11 + 5 unequal charges on the sphere S² with the logarithmic repulsion −ln r

16 classical particles lie on the unit sphere in ℝ³: 11 of kind A with charge q = 1 and 5 of kind B with charge q = 2. A pair at chord distance r has the energy qq′ times −ln r. Enclose the lowest total energy E₀.

Bounds are rounded outwards (lower ones down, upper ones up). Unless stated otherwise, gaps come from the printed bounds, and shares of the gap are rounded so that they add up.

With t = x·y = 1 − r²/2, two unit charges have f(t) = −½ ln(2 − 2t). The zonal polynomials of S² are P₁ = t, P₂ = (3t² − 1)/2, P₃ = (5t³ − 3t)/2, P₄ = (35t⁴ − 30t² + 3)/8, … By the addition theorem, Σ_ij z_i z_j P_k(t_ij) ≥ 0 for any weights z.

First take z = q. Then any h = Σ c_k P_k ≤ f with c₁, c₂, … ≥ 0 gives E₀ ≥ [441c₀ − 31h(1)]/2, as Σq = 21 and Σq² = 31. That is the Delsarte–Yudin problem for M = 441/31 ≈ 14.226 equal particles. If their low multipoles vanished, a particle's partners would have Σ t^j = M⟨t^j⟩ − 1, with the uniform average ⟨t^j⟩, that is −1, 3.7419, −1, 1.8452, −1, 1.0323, … The best h of degree m touches f at the nodes t of their Gauss or Radau rule, with weights w, and proves 15.5 Σ w f. The table uses the unrounded t and w.
m | t (w) | f(t) | lower bound
1 | −0.076 (13.23) | −0.3830 | −78.6
2 | −1 (3.24), 0.224 (9.99) | −0.6931, −0.2196 | −68.80
3 | −0.625 (6.33), 0.429 (6.89) | −0.5893, −0.06623 | −64.94
4 | −1 (1.33), −0.396 (6.3), 0.505 (5.6) | −0.6931, −0.5135, 0.004615 | −64.011
5 | −0.851 (2.71), −0.254 (5.45), 0.531 (5.07) | −0.6544, −0.4598, 0.03190 | −63.812

A single h touches f at the same t for all pairs, whatever their charges. Instead give pairs of the kinds a and b their own h_ab = c_ab + Σ G_k[a, b] P_k ≤ f. If the matrices G_k are positive semidefinite, each multipole term T_k = ½ Σ_ij q_i q_j G_k[a_i, a_j] P_k(t_ij) is nonnegative, and E is a constant plus Σ_pairs qq′(f − h_ab) + Σ T_k. A certificate of degree 4, checked in interval arithmetic, is
h_AA = −0.23145 + 0.6551 P₁ + 0.2743 P₂ + 0.1229 P₃ + 0.042 P₄
h_AB = −0.23726 + 0.631 P₁ + 0.2439 P₂ + 0.0932 P₃ + 0.0244 P₄
h_BB = −0.24538 + 0.6078 P₁ + 0.2169 P₂ + 0.0711 P₃ + 0.0142 P₄
The G_k pass an exact positivity test, with determinants 8.8×10⁻⁶, 8.5×10⁻⁶, 5.2×10⁻⁵, 1.0×10⁻⁶. The constant is qq′c_ab for each pair, less ½q² Σ_k G_k[a, a] for each particle:
E₀ ≥ 55 × (−0.23145) + 110 × (−0.23726) + 40 × (−0.24538) − 5.5 × 1.0943 − 10 × 0.91 = −63.7622.

Semidefinite programs give the best certificates. The middle columns are the dual optimum's nearest shell with at least 0.05 partners, as t (partners), and are uncertified.
degree | A around A | A around B | B around B | lower bound | seconds
1 | −0.025 (10) | −0.079 (11) | −0.136 (4) | −78.5 | 0.08
2 | 0.296 (8.04) | 0.218 (7.7) | 0.133 (3.39) | −68.69 | 0.1
4 | 0.619 (4.3) | 0.483 (4.33) | 0.34 (2.28) | −63.749 | 0.2
5 | 0.676 (3.26) | 0.503 (4.41) | 0.33 (2.07) | −63.449 | 0.2
6 | 0.675 (3.11) | 0.52 (4.32) | 0.337 (1.9) | −63.4018 | 0.3
10 | 0.672 (3.18) | 0.529 (4.02) | 0.367 (1.84) | −63.3718 | 0.5
18 | 0.674 (2.86) | 0.528 (4.56) | 0.366 (1.42) | −63.3711 | 1.1

The best of 800 numerical descents (point group C1) has its nearest pairs in these ranges (up to four in a row).
pairs | t (partners) | energy of all such pairs
A around A | 0.71 to 0.58 (3.09), 0.16 to 0.15 (0.36), 0.06 to −0.05 (1.82), −0.19 to −0.2 (0.55) | −15.5502
A around B | 0.58 to 0.45 (4), 0.38 (0.2), 0.01 to −0.01 (0.4), −0.07 to −0.34 (4.2) | −32.1566
B around B | 0.42 to 0.37 (1.6), −0.35 (0.8), −0.57 (0.4), −0.7 (0.4) | −15.6333
So −63.3711 ≤ E₀ ≤ −63.3401. Relative to the correlation energy (the 23.74 saved over random positions), the gap is 2.0% with a single h of degree 5, and with matrices 64% at degree 1, 23% at 2, 1.7% at 4, 0.46% at 5, 0.26% at 6, 0.13% at 10 and 0.13% at 18.

From unrounded values, the last gap comes from f − h on AB pairs (23%), T₇ (15%), T₆ (13%), f − h on AA pairs (11%) and other terms, each no larger (38% in all). In the degree-18 certificate, the top eigenvectors of G₁, G₂, …, times the charges, weight a B 1.9, 1.7, 1.4, 0.98, 0.43 times as much as an A, against the charge ratio 2.